Particular solutions in a convex quadrilateral

The vertices are A(0, 0), B(6, 2), C(3, 3) and D(0, 2), anticlockwise. Enclose the lowest eigenvalues of the continuum −∇² with hard walls.

Bounds are rounded outwards (lower ones down, upper ones up), and the relative error ε is rounded up.

In polar coordinates about a corner, with θ = 0 on the next side and continuous across the polygon, write [ν] = J_ν(1.81r) sin νθ. If ν is a multiple of 180°/angle, this vanishes on both adjacent sides. The sum u of the terms below solves −∇²u = 1.81²u exactly, and is fitted to be small on the walls. Every fit starts from an accurate finite-element estimate of the level.

corner | angle | terms | r, θ at (1.8, 1.6) | value there
A | 71.57° | 0.09[2.515] + 0.1[5.030] | 2.408, 23.2° | 0.046
B | 36.87° | 0.03[4.882] | 4.219, 23.9° | 0.006
C | 143.13° | 1.14[1.258] + 0.25[2.515] + 0.15[3.773] + 0.11[5.030] + 0.22[6.288] | 1.844, 31.0° | 0.371
D | 108.43° | 1.26[1.660] − 0.45[3.320] + 0.43[4.980] | 1.844, 77.5° | 0.578

side | u at its midpoint, corner by corner | proved bound on its size along the side
AB | 0.2139 − 0.2118 = 0.0021 | 0.0095
BC | −0.007 − 0.001 = −0.008 | 0.021
CD | 0.0023 + 0.0028 = 0.0051 | 0.0074
DA | −0.0046 + 0.0056 = 0.0010 | 0.012

On the disc of radius 0.9 about (1.8, 1.6), the angular mean of u is 1.001 J₀(1.81r), whose square integrates to 1.001²π×0.9²(J₀² + J₁²), with J₀ = 0.439 and J₁ = 0.573 at the rim. So ‖u‖ ≥ 1.15. Then ε = (wall maximum)√area/‖u‖ ≤ 0.021√9/1.15 ≤ 0.055, and Moler–Payne puts a level between 1.81²/(1 ± ε), in [3.10, 3.47]. It is λ₁, since finite elements prove λ₂ ≥ 4.83. Longer sums, with the wavenumber refitted, give:

terms | relative error ε | lower | upper | time
16 | 0.024 | 3.21 | 3.37 | 0.2 s
24 | 0.0051 | 3.271 | 3.306 | 0.3 s
32 | 0.00058 | 3.2866 | 3.2905 | 0.3 s
40 | 4.8×10⁻⁵ | 3.28843 | 3.28875 | 0.4 s
48 | 2.7×10⁻⁶ | 3.288579 | 3.288598 | 0.6 s

With one corner left out and all 32 terms placed at the others, ε is 0.035 without C (ν = 1.258), 0.0098 without D (ν = 1.660), 0.00040 without B (ν = 4.882) and 0.00032 without A (ν = 2.515).

Higher levels are enclosed in the same way, and numbered by finite-element bounds on their neighbours.

level | the one before ≤ | the next ≥ | ε, 48 terms | enclosure
2 | 3.29 | 7.19 | 3.7×10⁻⁶ | 4.872030 to 4.872067
3 | 4.88 | 9.99 | 2.1×10⁻⁶ | 7.282650 to 7.282681
4 | 7.29 | 11.3 | 1.6×10⁻⁵ | 10.15038 to 10.15072